The order of the low levels of LiHeH⁴⁺ (isosceles triangle with apex angle 150°, R = 1.25 bohr)

Two electrons move in the continuum around fixed nuclei: Li and He are each a distance R from H, at an angle of 150°, where R = 1.25. In atomic units Ĥ = h₁ + h₂ + 1/r₁₂, with h = −∇²/2 − 3/r_Li − 1/r_H − 2/r_He. Energies omit the nuclear repulsion, 2/1.25 + 3/1.25 + 6/2.4148 ≈ 6.485. The point group is Cs, with Li at (1.01, 0, 0), H at (−0.22, −0.26, 0) and He at (−1.40, 0.13, 0). Levels are numbered 1¹A′, 2¹A′, … in each sector. How much of their order can be proved?

Bounds are rounded outwards (lower ones down, upper ones up). Gaps come from the printed numbers.

The states of h below −1.32 are counted by the eigenvalues above 1 of its Birman–Schwinger kernel. Expanding that in 1518 Sturmians, with a bound on the rest, shows that eigenvalue number 16 is at most 0.965, so there are only 15: 11×a′ + 4×a″. Gaussian orbitals |i⟩ approximate those, and 5×a′ + 2×a″ more allow for correlation. Bounds on their residuals prove h ≥ Σ eᵢ|i⟩⟨i| − 1.32(1 − P), where P projects on all 22. These are the main ones used below, with their radius about the centre of charge, their mean inverse distance from each kind of centre (which shows where they sit) and their e:

orbital | √⟨r²⟩ | ⟨1/r_Li⟩ | ⟨1/r_H⟩ | ⟨1/r_He⟩ | e
1a′ | 1.11 | 2.95 | 0.85 | 0.43 | −6.165
2a′ | 1.35 | 0.58 | 1.12 | 1.71 | −4.239
3a′ | 1.37 | 0.85 | 1.26 | 1.14 | −3.090
1a″ | 1.59 | 0.78 | 0.74 | 0.50 | −2.618
4a′ | 1.6 | 0.79 | 0.73 | 0.54 | −2.610
5a′ | 2.2 | 0.81 | 0.52 | 0.35 | −2.205

Without repulsion a configuration has its bare energy, the sum of its e. A state with an electron outside P is only known to lie above −6.165 − 1.32 = −7.485, a ceiling on every bound from these orbitals. Bazley's projection restores part of the repulsion: by Cauchy–Schwarz, 1/r₁₂ is at least the operator that is (Q r₁₂ Q)⁻¹ on a set Q of configurations and 0 elsewhere, so that replacement lowers every level. Here Q holds all 484 products, and the true Ĥ in the same space gives upper bounds (15 s). Each gap is relative to the level's distance below the one-electron ion at −6.162.

level | leading configuration (uncertified) | its bare energy | lower | upper | gap
1¹A′ | (1a′)² 93% | −6.165 − 6.165 = −12.330 | −10.803 | −10.651 | 3.4%
1³A′ | 1a′ 2a′ 98% | −6.165 − 4.239 = −10.404 | −9.902 | −9.892 | 0.27%
2¹A′ | 1a′ 2a′ 92% | −6.165 − 4.239 = −10.404 | −9.852 | −9.821 | 0.85%
2³A′ | 1a′ 3a′ 97% | −6.165 − 3.090 = −9.255 | −8.602 | −8.578 | 0.99%
3¹A′ | 1a′ 3a′ 90% | −6.165 − 3.090 = −9.255 | −8.479 | −8.408 | 3.2%
1³A″ | 1a′ 1a″ 92% | −6.165 − 2.618 = −8.783 | −8.148 | −8.129 | 0.97%
3³A′ | 1a′ 4a′ 92% | −6.165 − 2.610 = −8.775 | −8.137 | −8.117 | 1.0%
1¹A″ | 1a′ 1a″ 86% | −6.165 − 2.618 = −8.783 | −8.110 | −8.079 | 1.6%
4¹A′ | 1a′ 4a′ 86% | −6.165 − 2.610 = −8.775 | −8.092 | −8.056 | 1.9%
4³A′ | 1a′ 5a′ 88% | −6.165 − 2.205 = −8.370 | −7.800 | −7.768 | 2.0%
5¹A′ | 1a′ 5a′ 67% | −6.165 − 2.205 = −8.370 | −7.759 | −7.708 | 3.3%

The same calculation puts every other level at −7.620 or above, so exactly 6·1 + 5·3 = 21 states lie lower, counting each level's spin and spatial degeneracy. The proved order is 1¹A′ < 1³A′ < 2¹A′ < 2³A′ < 3¹A′ < {1³A″, 3³A′} < {1¹A″, 4¹A′} < 4³A′ < 5¹A′, with overlapping enclosures in braces.

Separate Temple–Lehmann bounds with correlated Gaussians narrow 1¹A′ to [−10.6637098, −10.6636433], 1³A′ to [−9.8927575, −9.8926841] and 1³A″ to [−8.132728, −8.131974].

Where one configuration makes up at least half of both a triplet and a singlet of the same symmetry, the best of these enclosures test Hund's rule. The means are those of the pure configuration in each spin:

configuration | levels | ⟨r₁₂⟩ | ⟨1/r₁₂⟩ | singlet − triplet | lower level
1a′ 2a′ | 1³A′, 2¹A′ | 2.12, 2.07 | 0.528, 0.602 | [0.0406841, 0.0717575] | triplet
1a′ 3a′ | 2³A′, 3¹A′ | 1.81, 1.71 | 0.684, 0.866 | [0.099, 0.194] | triplet
1a′ 1a″ | 1³A″, 1¹A″ | 1.68, 1.59 | 0.709, 0.822 | [0.021974, 0.053728] | triplet
1a′ 4a′ | 3³A′, 4¹A′ | 1.69, 1.59 | 0.711, 0.829 | [0.025, 0.081] | triplet
1a′ 5a′ | 4³A′, 5¹A′ | 1.86, 1.81 | 0.638, 0.769 | [0.009, 0.092] | triplet